⁴⁶Ti in the f7/2–p3/2 shell model with pairing and quadrupole forces

⁴⁶Ti is modelled as two protons and four neutrons outside an inert ⁴⁰Ca core, in the finite basis of the orbits 0f7/2 and 1p3/2 at ε = 0 and 2.1 MeV. They interact only through isovector pairing of time-reversed states, with G = 0.4 MeV (so that a J = 0 pair in one orbit gains (j + ½)G), and the force −0.06 MeV·(r₁r₂/b²)² P₂(cos θ₁₂) between distinct nucleons, for oscillator orbitals of length b. Bound the ground-state energy E, the lowest of 2,944 levels.

After allowing for any numerical error, bounds are rounded outwards (lower ones down, upper ones up). Gaps come from the printed numbers, and each set of other percentages is rounded to sum to 100%, counting any unlisted rest.

Diagonal elements of the interaction V, in MeV:
f7/2–f7/2, J = 0…7: −1.89, −0.23, −0.14, −0.01, 0.10, 0.15, 0.10, −0.14
f7/2–p3/2, J = 2…5: −0.17, 0.03, 0.24, −0.30 (T = 0) and −0.18, 0.09, 0.06, 0.14 (T = 1)
p3/2–p3/2, J = 0…3: −1.04, −0.05, 0.15, −0.05
Between J = 0 pairs in f7/2, p3/2, V ≈ [−1.89, −1.44; −1.44, −1.04].

Average over all determinants of protons (f7/2)², neutrons (f7/2)⁴. Pair counts times means of the unrounded V, isospin 0 then 1, are 4.5·(−0.032) + 10.5·(−0.016) for f7/2–f7/2. With Σε = 0, this centroid gives E ≤ −0.31.

H is the sum over 15 pairs of V + (ε₁ + ε₂)/5, whose lowest eigenvalues, with their (J, T), are at least −2.713 (0, 1), −0.301 (1, 0), −0.210 (2, 1) and −0.136 (7, 0). So E ≥ 15·(−2.713) ≥ −40.70. By Yang's bound one pair state holds at most 6·20/(2·24) = 5/2 pairs, so filling the multiplets gives E ≥ (15/2)·(−2.713) + (15/2)·(−0.301) ≥ −22.61.

Minimizing ⟨H⟩ over two-body density matrices that obey necessary conditions gives a lower bound. Coupled to good angular momentum, the matrix has 30 entries, with ⟨T²⟩ ≥ 2. D, Q and G require ⟨O†O⟩ ≥ 0 for O = aa, a†a† and a†a, and T1 and T2 require ⟨O†O + OO†⟩ ≥ 0 for a†a†a† and a†a†a, in blocks labelled by the rank and isospin of O. Where a row's optimum clearly violates a block not yet imposed, one is named. The last row gives up isospin averaging, to fix exactly Z = 2 valence protons.
conditions | blocks, largest size | E ≥ | gap | violated eigenvalue | time
D | 12, 3 | −40.69 | 570% | G(1, 0): −1.1 | 20 ms
DQ | 24, 3 | −40.69 | 570% | G(1, 0): −1.1 | 30 ms
DG | 28, 4 | −7.90 | 26% | T2(9/2, 1/2): −0.060 | 60 ms
DQG | 40, 4 | −7.90 | 26% | T2(9/2, 1/2): −0.060 | 70 ms
+T1 | 58, 12 | −7.90 | 26% | T2(9/2, 1/2): −0.060 | 0.1 s
+T2 | 79, 34 | −6.77 | 7.1% | – | 0.5 s
+sharp Z | 86, 68 | −6.51 | 2.8% | – | 3 s
From above, Hartree–Fock (0.2 s) gives −2.59 and diagonalization (2,944 states, 0.1 s) gives −6.34. So −6.51 ≤ E ≤ −6.34 MeV, with the lower bound from the +sharp Z row, whose own certificate isn't printed. Gaps to that upper bound are shares of 6.03 MeV, the trial state's gain below the centroid.

In the trial state, the DQG certificate's squares make up its gap of 1.56 MeV (D 77%, G 23%). Of its 16 G blocks, these matter most. Listed, from unrounded values, are the lowest eigenvalue at the DQ optimum, the MeV lost if the block is dropped, its squares' value in the trial state, and the main transitions in its leading square.
block | eigenvalue | loss | value | transitions
(1, 0) | −1.13 | 1.5 | 0.01 | 70% f7/2→f7/2, 30% p3/2→p3/2
(3, 0) | −1.13 | 1.3 | 0.10 | 69% p3/2→f7/2, 18% f7/2→p3/2, 13% f7/2→f7/2
(5, 0) | −1.13 | 1.1 | 0.11 | 72% p3/2→f7/2, 18% f7/2→p3/2, 10% f7/2→f7/2
(7, 0) | −1.13 | 0.68 | 0.05 | 100% f7/2→f7/2
(2, 0) | −0.91 | 0.10 | 0.05 | 72% p3/2→f7/2, 27% f7/2→p3/2
(4, 0) | −0.91 | 0.070 | 0.04 | 78% p3/2→f7/2, 22% f7/2→p3/2

The orbits' occupations (uncertified), and the number of pairs in the fullest J = 0 isotriplet, with I the total spin:
optimum | f7/2 | p3/2 | pairs | ⟨I²⟩
DQ | 4.52 | 1.48 | 15.00 | −306.9
DQG | 5.22 | 0.78 | 2.77 | 0.0
+T1 | 5.22 | 0.78 | 2.77 | 0.0
+T2 | 5.43 | 0.57 | 2.60 | 0.6
Hartree–Fock | 5.72 | 0.28 | 0.91 | 26.8
diagonalization | 5.54 | 0.46 | 2.68 | 0

With ⟨H⟩ ≤ −6.33 (just above the upper bound) added, the last rung proves that the lowest state has, on average, 5.14 to 5.79 nucleons in f7/2 and 0.21 to 0.86 in p3/2. So f7/2 holds at least 0.21 fewer than the 6 of simple filling.